Closed-walk bounds for the Kitaev model on a three-coordinated hexagonal net, K = (1, 1, 1)

Spins 1/2, with their three Pauli matrices Γ, sit on an infinite three-coordinated hexagonal net. Its 3D cell has twelve sites (A1 to A12), and A11(0,1,0) is A11 shifted by (0,1,0) cells. Each cell's 18 bonds form three symmetry classes:
class 1, K₁ = 1: A1–A8, A2–A3, A4–A7, A5–A12, A6–A9, A10–A11(0,1,0) (making dimers)
class 2, K₂ = 1: A1–A2, A3–A8(−1,0,0), A4–A5, A6–A10, A7–A12(1,1,0), A9–A11 (making dimers)
class 3, K₃ = 1: A1–A11(−1,−1,−1), A2–A7(0,−2,0), A3–A4, A5–A6, A8–A10(1,0,−1), A9–A12(2,0,0) (making dimers)
A site uses a different Γ for each of its bonds in H = Σ K ΓᵢΓⱼ. Bound the ground-state energy per site, e, without assuming a flux sector.

Bounds are rounded outwards (lower ones down, upper ones up). Gaps come from the printed bounds.

Kitaev's mapping turns H into free Majorana fermions with conserved bond signs uᵢⱼ = −uⱼᵢ = ±1. For the best signs, e = −⟨|ε|⟩/2, averaged over the eigenvalues ε of Mᵢⱼ = iKuᵢⱼ. Row sums show |ε| ≤ 3. The moments μₙ = ⟨εⁿ⟩ count closed walks, and odd loops cancel against their reverses. Let w₁, w₂, w₃, w₄ be the mean product of iu around these loops, from −1 (π flux) to 1:
w₁: A2–A3–A4–A5–A6–A9–A12(2,0,0)–A7(1,−1,0)–A4(1,−1,0)–A5(1,−1,0)–A12(1,−1,0)–A7(0,−2,0), six dodecagons a cell
w₂: A1–A2–A3–A4–A5–A6–A10–A11(0,1,0)–A9(0,1,0)–A12(2,1,0)–A7(1,0,0)–A4(1,0,0)–A3(1,0,0)–A8, twelve 14-site loops a cell
w₃: A1–A2–A3–A4–A7–A2(0,2,0)–A1(0,2,0)–A8(0,2,0)–A3(1,2,0)–A2(1,2,0)–A7(1,0,0)–A4(1,0,0)–A3(1,0,0)–A8, six 14-site loops a cell
w₄: A1–A2–A7(0,−2,0)–A12(1,−1,0)–A9(−1,−1,0)–A11(−1,−1,0)–A1(0,0,1)–A8(0,0,1)–A10(1,0,0)–A6(1,0,0)–A5(1,0,0)–A4(1,0,0)–A3(1,0,0)–A8, six 14-site loops a cell
With ΣK² = 3 at A1,
  μ₂ = 3
  μ₄ = 15
  μ₆ = 87
  μ₈ = 543
  μ₁₀ = 3543
  μ₁₂ = 23823 + 12w₁
  μ₁₄ = 163719 + 336w₁ + 28w₂ + 14w₃ + 14w₄
  μ₁₆ = 1143999 + 5760w₁ + 896w₂ + 448w₃ + 448w₄ + 112v
where −1 ≤ v ≤ 1 averages the 42 further loops a cell that 16 steps can trace.

Cauchy–Schwarz gives e ≥ −√μ₂/2 ≥ −0.8661. An even polynomial that touches t = |ε| from above at 1 and 5/2 uses more:
  1475 + 2211t² − 272t⁴ + 16t⁶ − 3430t = (t − 1)²(2t − 5)²(59 + 28t + 4t²) ≥ 0.
Averaging gives 3430⟨|ε|⟩ ≤ 5420 for any flux. So e ≥ −271/343 > −0.7901.

For a trial sector, take u = 1 along each bond as listed, but −1 on A2–A3, A6–A10 and A3(0,1,0)–A4(0,1,0), repeated by (1,2,0), (1,0,0) and (0,0,1). Then w₁ = −1, w₂ = 1, w₃ = 1 and w₄ = −1, and this sector has μ₄ = 15 and μ₆ = 87. Hölder's inequality gives e ≤ −√(μ₂³/μ₄)/2 ≤ −0.6708, and polynomials under |ε| of degree 8, 12, 16, 20 and 32 give −0.7276, −0.7456, −0.7543, −0.7579 and −0.7630. An uncertified band sum is −0.7660.

Any even polynomial above |ε| on [0, 3] bounds e from below once every loop is given its worst flux. A linear program picks one of each degree, and Sturm's theorem checks it. The last two columns describe the uncertified optimum, and like the gap they use the loop relations.
degree | loop types | e ≥ | with loop relations | relative gap to −0.7630 | touches at t | w₁, w₂, w₃, w₄
2 | 0 | −0.8661 | −0.8661 | 14% | 1.7 | –
4 | 0 | −0.8204 | −0.8204 | 7.5% | 1.4, 3.0 | –
6 | 0 | −0.7899 | −0.7899 | 3.5% | 1.0, 2.4 | –
8 | 0 | −0.7829 | −0.7829 | 2.6% | 0.9, 2.3, 3.0 | –
10 | 0 | −0.7753 | −0.7753 | 1.6% | 0.7, 1.9, 2.6 | –
12 | 1 | −0.7733 | −0.7733 | 1.3% | 0.6, 1.8, 2.6, 3.0 | −1
14 | 4 | −0.7714 | −0.7710 | 1.0% | 0.6, 1.5, 2.3, 2.7 | −1, 1, 1, −1
16 | 11 | −0.7708 | −0.7702 | 0.94% | 0.5, 1.4, 2.2, 2.7, 3.0 | −1, 1, 1, −1
18 | 26 | −0.7704 | −0.7689 | 0.77% | 0.5, 1.3, 1.9, 2.4, 2.7 | −0.68, 0.65, 1, −0.34
20 | 67 | −0.7704 | −0.7685 | 0.72% | 0.4, 1.2, 1.9, 2.4, 2.7, 3.0 | −1, 0, 1, 0
Loops of types 1 and 2 merge into one of type 4, whose sign is their product. That relation requires −w₁ + w₂ + w₄ ≤ 1. Without the relations, the optimum at degree 14 has w₁ = −1, w₂ = 1 and w₄ = 1, which makes the left side 3.

The best lower bound is the table's entry for degree 20 with loop relations, from a separate polynomial that isn't printed. So −0.7685 ≤ e ≤ −0.7630. The 0.0055 between the bounds is too wide for this energy argument to fix the sign of w₁, w₂ or w₃. Only w₁, w₂ and w₃ were tested in this way.